Choosing moments to bound the energy of a C₁₁H₁₁ anion with one hexagon in the Hubbard model

The neutral parent is C₁₁H₁₁, with the SMILES [CH2]c1cc([CH2])c(C=C)c([CH2])c1. Its 11 carbons, numbered in that order, have one π orbital each, and the 11 bonds are 1–2–3–4–5, 6–7–8, 9–10, 2–11, 4–6, 6–9 and 9–11. The Hamiltonian is H = −t Σ hᵢⱼ + U Σ nᵢ↑nᵢ↓, where hᵢⱼ = Σσ (c†ᵢσ cⱼσ + h.c.) hops along a bond. Here t = 1 and U = 6, so energies are in units of t.

E₀ is the lowest energy of this finite lattice model with 12 π electrons. Which of nine families of constraints raise a lower bound on it most?

Bounds are rounded outwards (lower ones down, upper ones up). Unless stated otherwise, gaps and percentages come from the printed numbers.

The Hückel levels are ±2.327, ±1.608, ±1.414, ±1 and 0 (three times), so 12 free electrons leave an open shell, with four in the three orbitals at 0, at a total of −12.70. With the interaction, the best determinant found, with Sᶻ = 1, gives E₀ ≤ 1.4895, and a Lanczos vector of spin 1 over 213,444 determinants gives E₀ ≤ 0.1131. Their difference, 1.3764, serves as the correlation energy.

A ground state makes the matrix ⟨A†B⟩ positive semidefinite for A, B in any list of operators, and has ⟨A†(Σnᵢ − 12)⟩ = 0, so the least ⟨H⟩ under these conditions is a lower bound. The first list has 1, cᵢσ, nᵢ, nᵢ↑nᵢ↓, cᵢ↑cᵢ↓, the spins Sᵢ and their adjoints. Averaging over spin rotations and the symmetry (3↔11, 4↔9, 5↔10) leaves 251 unknown moments, and the bound is −6.6982. No state has the optimal moments found. They make atom 2 empty, single and double with probabilities p₀ = 0.0000, p₁ = 0.9998 and p₂ = 0.0002, for which Cauchy–Schwarz limits √(⟨h₁₂⟩² + ⟨h₂₃⟩² + ⟨h₂,₁₁⟩²) to √(8p₁)(√p₀ + √p₂) = 0.04, yet they have √(1.265² + 1.052² + 1.052²) = 1.95.

At atom 2 the equations of motion are
  [c₂↑, H] = −c₁↑ − c₃↑ − c₁₁↑ + 6n₂↓c₂↑,
  [n₂↓c₂↑, H] = 6n₂↓c₂↑ − (n₂↓c₁↑ − S⁻₂c₁↓ + c†₁↓c₂↑c₂↓) − (n₂↓c₃↑ − S⁻₂c₃↓ + c†₃↓c₂↑c₂↓) − (n₂↓c₁₁↑ − S⁻₂c₁₁↓ + c†₁₁↓c₂↑c₂↓).
They suggest some of these nine candidates, each taken together with adjoints, spin-rotated images and i ↔ j:
- Hubbard operators: nᵢ↓cᵢ↑ on the 11 atoms
- bond hops: c†ᵢσ cⱼσ′ on the 11 bonds
- spin-dressed electrons: Sᶻᵢcⱼ↑ + S⁻ᵢcⱼ↓ on the 11 bonds
- charge-dressed electrons: nᵢcⱼ↑ on the 11 bonds
- spin twists: Sᵢ×Sⱼ on the 11 bonds
- spin-dressed Hubbard operators: Sᶻᵢ(nⱼ↓ − ½)cⱼ↑ + S⁻ᵢ(nⱼ↑ − ½)cⱼ↓ on the 11 bonds
- distant spin dressings: Sᶻᵢcₖ↑ + S⁻ᵢcₖ↓ on the 15 pairs i, k two bonds apart
- two-site density matrices: ρ ⪰ 0 on the 11 bonds
- three-site density matrices: ρ ⪰ 0 on the 15 connected triples

Each round tries every candidate left. The table gives the share of the remaining gap that it closes, and the best is kept. A row ends when its family is kept. We stop after six rounds. Figures for sets whose bounds aren't printed use unrounded values.

candidate | round 1 | round 2 | round 3 | round 4 | round 5 | round 6
Hubbard operators | 76%
bond hops | 68% | 3% | 4% | <0.1% | 0% | 0%
spin-dressed electrons | 0% | 46%
charge-dressed electrons | 46% | 13% | 9% | 7% | 5% | 6%
spin twists | 0% | 0% | 3% | 0% | 0% | 0%
spin-dressed Hubbard operators | 0% | 10% | 21% | 25%
distant spin dressings | 0% | 31% | 29% | 19% | 27%
two-site density matrices | 40% | 14% | 3% | 0% | 0% | 0%
three-site density matrices | 74% | 43% | 39%

round | added | moments | largest block | seconds for the kept set | E₀ ≥ | gap/correlation energy
1 | Hubbard operators | 350 | 16 | 0.2 | −1.5143 | 118%
2 | spin-dressed electrons | 679 | 30 | 0.6 | −0.7582 | 63%
3 | three-site density matrices | 1148 | 30 | 1.9 | −0.4170 | 39%
4 | spin-dressed Hubbard operators | 1554 | 44 | 4.5 | −0.2847 | 29%
5 | distant spin dressings | 2454 | 60 | 11 | −0.1790 | 21%
6 | charge-dressed electrons | 3257 | 74 | 23 | −0.1625 | 20%

The spin-dressed electrons work together with the Hubbard operators: they raise the bound by under 0.001 in round 1, but by 0.7561 in round 2. Once the Hubbard operators are in, the gain from three-site density matrices falls from 5.034 to 0.704. Leaving one family out of the final set multiplies its gap by 2.4 (Hubbard operators), 1.95 (spin-dressed electrons), 1.38 (three-site density matrices), 1.46 (spin-dressed Hubbard operators), 1.37 (distant spin dressings) and 1.06 (charge-dressed electrons).

Here are some uncertified moments of the optima found, beside the symmetry-averaged trial state's. Spin correlations are left out where the energy needn't fix them yet.

moment | round 1 | round 2 | round 6 | trial state
⟨n₁⟩ | 1.046 | 1.052 | 1.046 | 1.034
⟨n₂⟩ | 1.142 | 1.123 | 1.107 | 1.066
⟨n₃⟩ | 1.094 | 1.103 | 1.114 | 1.069
⟨n₄⟩ | 1.119 | 1.126 | 1.123 | 1.121
⟨n₅⟩ | 1.040 | 1.055 | 1.053 | 1.056
⟨n₆⟩ | 1.142 | 1.137 | 1.161 | 1.240
⟨n₇⟩ | 1.108 | 1.079 | 1.067 | 1.100
⟨n₁↑n₁↓⟩ | 0.066 | 0.075 | 0.070 | 0.061
⟨n₂↑n₂↓⟩ | 0.197 | 0.179 | 0.173 | 0.135
⟨n₃↑n₃↓⟩ | 0.125 | 0.140 | 0.157 | 0.115
⟨n₄↑n₄↓⟩ | 0.174 | 0.181 | 0.186 | 0.184
⟨n₅↑n₅↓⟩ | 0.062 | 0.079 | 0.076 | 0.079
⟨n₆↑n₆↓⟩ | 0.178 | 0.185 | 0.216 | 0.284
⟨n₇↑n₇↓⟩ | 0.151 | 0.128 | 0.120 | 0.151
⟨h₁₂⟩ | 0.954 | 0.863 | 0.773 | 0.817
⟨h₂₃⟩ | 0.867 | 0.833 | 0.830 | 0.725
⟨h₃₄⟩ | 0.878 | 0.846 | 0.840 | 0.794
⟨h₄₅⟩ | 0.963 | 0.891 | 0.800 | 0.796
⟨h₄₆⟩ | 0.780 | 0.768 | 0.810 | 0.775
⟨h₆₇⟩ | 0.875 | 0.846 | 0.768 | 0.750
⟨h₇₈⟩ | 1.091 | 1.008 | 0.992 | 1.058
⟨S₁·S₂⟩ | – | −0.359 | −0.294 | −0.362
⟨S₂·S₃⟩ | – | −0.287 | −0.238 | −0.237
⟨S₃·S₄⟩ | – | −0.289 | −0.235 | −0.254
⟨S₄·S₅⟩ | – | −0.373 | −0.305 | −0.304
⟨S₄·S₆⟩ | – | −0.218 | −0.172 | −0.128
⟨S₆·S₇⟩ | – | −0.285 | −0.220 | −0.146

With the multipliers checked in interval arithmetic, the families kept give −0.1625 ≤ E₀ ≤ 0.1131. For other values of U, here is the bracket with the first list and Hubbard operators, and the share of it that one more family closes.

U | 1 | 2 | 4 | 8 | 16
E₀ ≤ | −9.793 | −7.265 | −3.147 | 2.894 | 12.240
E₀ ≥ | −10.248 | −8.093 | −4.505 | 1.143 | 10.398
bond hops | 3% | 3% | 4% | 2% | 1%
spin-dressed electrons | 56% | 51% | 47% | 47% | 49%
charge-dressed electrons | 8% | 9% | 11% | 15% | 28%
spin twists | 0% | 0% | 0% | 0% | 0%
spin-dressed Hubbard operators | 5% | 5% | 7% | 13% | 23%
distant spin dressings | 50% | 44% | 34% | 29% | 26%
two-site density matrices | 1% | 1% | 5% | 23% | 49%
three-site density matrices | 29% | 30% | 36% | 50% | 67%